Anticommuting sets for an Ising model with transverse fields on some sites on an open chain of seven sites

Each site has a spin ½ with Pauli matrices X, Y, Z, and a string is a product of these. Enclose the lowest eigenvalue E₀ of
  (a) H = −3Z₁Z₂ + 2Z₂Z₃ − Z₃Z₄ − Z₄Z₅ + 2Z₅Z₆ − 3Z₆Z₇ − X₁ − X₃ − 4X₄
  (b) H = Z₁Z₂ + Z₂Z₃ + 2Z₃Z₄ + 2Z₄Z₅ + Z₅Z₆ + Z₆Z₇ − X₄ − 3X₅ − 2X₆
  (c) H = Z₁Z₂ + 3Z₂Z₃ + 3Z₃Z₄ + 3Z₄Z₅ + 3Z₅Z₆ + Z₆Z₇ − X₁ − 2X₅ − 4X₆

Bounds are rounded outwards (lower ones down, upper ones up). Percentages come from the rounded numbers as printed.

(a) Giving each term its own lowest eigenvalue, E₀ ≥ −18. These terms anticommute:
  Z₁Z₂ with X₁
  Z₂Z₃ with X₃
  Z₃Z₄ with X₃, X₄
  Z₄Z₅ with X₄
A sum Σ aP of mutually anticommuting strings squares to Σ a², so it is at least −√(Σ a²). Splitting the terms into such groups,
  −X₁ − 3Z₁Z₂ ≥ −√(1 + 9) = −√10
  −X₃ + 2Z₂Z₃ ≥ −√(1 + 4) = −√5
  −4X₄ − Z₃Z₄ ≥ −√(16 + 1) = −√17
  −Z₄Z₅ + 2Z₅Z₆ − 3Z₆Z₇ ≥ −6 (term by term)
and E₀ ≥ −6 − √5 − √10 − √17 ≥ −15.5215.

Putting a = ⟨P⟩ gives Σ⟨P⟩² ≤ 1 on any such set. These inequalities can be added with weights, even where the sets overlap. The weighted sets
  3 × {Z₁Z₂, X₁}
  2 × {Z₂Z₃, X₃}
  2 × {Z₃Z₄, X₄}
  2 × {Z₄Z₅, X₄}
  2 × {Z₅Z₆}
  3 × {Z₆Z₇}
add up to 3⟨Z₁Z₂⟩² + 2⟨Z₂Z₃⟩² + 2⟨Z₃Z₄⟩² + 2⟨Z₄Z₅⟩² + 2⟨Z₅Z₆⟩² + 3⟨Z₆Z₇⟩² + 3⟨X₁⟩² + 2⟨X₃⟩² + 4⟨X₄⟩² ≤ 14. By Cauchy–Schwarz, with each squared coupling divided by its coefficient in that sum,
  ⟨H⟩² ≤ 14·(9/3 + 4/2 + 1/2 + 1/2 + 4/2 + 9/3 + 1/3 + 1/2 + 16/4) = 665/3,
so E₀ ≥ −14.8885.

For an upper bound, take these blocks side by side (unnormalized, with Z = 1 on ↑):
  6|↑↑⟩ + |↓↑⟩ on sites 1 and 2, with ⟨X₁⟩ = 12/37, ⟨Z₂⟩ = 1, ⟨Z₁Z₂⟩ = 35/37
  |↑⟩ + 5|↓⟩ on site 3, with ⟨X₃⟩ = 5/13, ⟨Z₃⟩ = −12/13
  2|↑↓⟩ + 3|↓↓⟩ on sites 4 and 5, with ⟨X₄⟩ = 12/13, ⟨Z₄⟩ = −5/13, ⟨Z₅⟩ = −1, ⟨Z₄Z₅⟩ = 5/13
  |↑↑⟩ on sites 6 and 7, with ⟨Z₆⟩ = ⟨Z₆Z₇⟩ = 1
A term's mean is the product of its parts' means in the blocks. This gives ⟨H⟩ = −3·(35/37) + 2·(−12/13) − (−12/13)·(−5/13) − 5/13 + 2·(−1) − 3 − 12/37 − 5/13 − 4·(12/13) ≤ −14.8248.

Hence −14.8885 ≤ E₀ ≤ −14.8248, a gap of 0.43% of the trial energy's depth below the spectrum's mean (at 0). Numerically (uncertified) E₀ ≈ −14.8411, so the lower bound has 74% of the slack.

(b) Term by term, E₀ ≥ −14. These terms anticommute:
  Z₃Z₄ with X₄
  Z₄Z₅ with X₄, X₅
  Z₅Z₆ with X₅, X₆
  Z₆Z₇ with X₆
Grouping the terms,
  −X₄ + 2Z₃Z₄ ≥ −√(1 + 4) = −√5
  −3X₅ + 2Z₄Z₅ ≥ −√(9 + 4) = −√13
  −2X₆ + Z₅Z₆ ≥ −√(4 + 1) = −√5
  Z₁Z₂ + Z₂Z₃ + Z₆Z₇ ≥ −3 (term by term)
and E₀ ≥ −3 − 2√5 − √13 ≥ −11.0777.

The weighted sets
  2 × {Z₁Z₂}
  2 × {Z₂Z₃}
  4 × {Z₃Z₄, X₄}
  6 × {Z₄Z₅, X₅}
  1 × {Z₅Z₆, X₅}
  2 × {Z₅Z₆, X₆}
  3 × {Z₆Z₇, X₆}
add up to 2⟨Z₁Z₂⟩² + 2⟨Z₂Z₃⟩² + 4⟨Z₃Z₄⟩² + 6⟨Z₄Z₅⟩² + 3⟨Z₅Z₆⟩² + 3⟨Z₆Z₇⟩² + 4⟨X₄⟩² + 7⟨X₅⟩² + 5⟨X₆⟩² ≤ 20. By Cauchy–Schwarz,
  ⟨H⟩² ≤ 20·(1/2 + 1/2 + 4/4 + 4/6 + 1/3 + 1/3 + 1/4 + 9/7 + 4/5) = 2381/21,
so E₀ ≥ −10.6481.

For an upper bound, take these blocks side by side:
  |↓↑⟩ on sites 1 and 2, with ⟨Z₂⟩ = 1, ⟨Z₁Z₂⟩ = −1
  6|↓↑⟩ + |↓↓⟩ on sites 3 and 4, with ⟨Z₃⟩ = −1, ⟨X₄⟩ = 12/37, ⟨Z₄⟩ = 35/37, ⟨Z₃Z₄⟩ = −35/37
  3|↑↑⟩ + 2|↑↓⟩ + 7|↓↑⟩ + 3|↓↓⟩ on sites 5 and 6, with ⟨X₅⟩ = ⟨X₆⟩ = 54/71, ⟨Z₅⟩ = −45/71, ⟨Z₆⟩ = 45/71, ⟨Z₅Z₆⟩ = −35/71
  |↓⟩ on site 7, with ⟨Z₇⟩ = −1
This gives ⟨H⟩ = −1 − 1 + 2·(−35/37) + 2·(35/37)·(−45/71) − 35/71 + (45/71)·(−1) − 12/37 − 3·(54/71) − 2·(54/71) ≤ −10.3448.

Hence −10.6481 ≤ E₀ ≤ −10.3448, a gap of 2.9% of the trial energy's depth below the spectrum's mean (at 0). Numerically E₀ ≈ −10.3773, so the lower bound has 89% of the slack.

(c) Term by term, E₀ ≥ −21. These terms anticommute:
  Z₁Z₂ with X₁
  Z₄Z₅ with X₅
  Z₅Z₆ with X₅, X₆
  Z₆Z₇ with X₆
Grouping the terms,
  −X₁ + Z₁Z₂ ≥ −√(1 + 1) = −√2
  −2X₅ + 3Z₄Z₅ ≥ −√(4 + 9) = −√13
  −4X₆ + 3Z₅Z₆ ≥ −√(16 + 9) = −5
  3Z₂Z₃ + 3Z₃Z₄ + Z₆Z₇ ≥ −7 (term by term)
and E₀ ≥ −12 − √2 − √13 ≥ −17.0198.

The weighted sets
  2 × {Z₁Z₂, X₁}
  4 × {Z₂Z₃}
  4 × {Z₃Z₄}
  5 × {Z₄Z₅, X₅}
  6 × {Z₅Z₆, X₆}
  2 × {Z₆Z₇, X₆}
add up to 2⟨Z₁Z₂⟩² + 4⟨Z₂Z₃⟩² + 4⟨Z₃Z₄⟩² + 5⟨Z₄Z₅⟩² + 6⟨Z₅Z₆⟩² + 2⟨Z₆Z₇⟩² + 2⟨X₁⟩² + 5⟨X₅⟩² + 8⟨X₆⟩² ≤ 23. By Cauchy–Schwarz,
  ⟨H⟩² ≤ 23·(1/2 + 9/4 + 9/4 + 9/5 + 9/6 + 1/2 + 1/2 + 4/5 + 16/8) = 2783/10,
so E₀ ≥ −16.6824.

For an upper bound, take these blocks side by side:
  2|↑↓↑⟩ + |↓↓↑⟩ on sites 1, 2 and 3, with ⟨X₁⟩ = 4/5, ⟨Z₃⟩ = 1, ⟨Z₁Z₂⟩ = −3/5, ⟨Z₂Z₃⟩ = −1
  2|↓↑↑⟩ + 5|↓↑↓⟩ + |↓↓↑⟩ + |↓↓↓⟩ on sites 4, 5 and 6, with ⟨Z₄⟩ = −1, ⟨X₅⟩ = 14/31, ⟨X₆⟩ = 22/31, ⟨Z₆⟩ = ⟨Z₅Z₆⟩ = −21/31, ⟨Z₄Z₅⟩ = −27/31
  |↑⟩ on site 7, with ⟨Z₇⟩ = 1
This gives ⟨H⟩ = −3/5 + 3·(−1) + 3·(−1) + 3·(−27/31) + 3·(−21/31) − 21/31 − 4/5 − 2·(14/31) − 4·(22/31) = −2552/155 ≤ −16.4645.

Hence −16.6824 ≤ E₀ ≤ −16.4645, a gap of 1.3% of the trial energy's depth below the spectrum's mean (at 0). Numerically E₀ ≈ −16.5010, so the lower bound has 83% of the slack.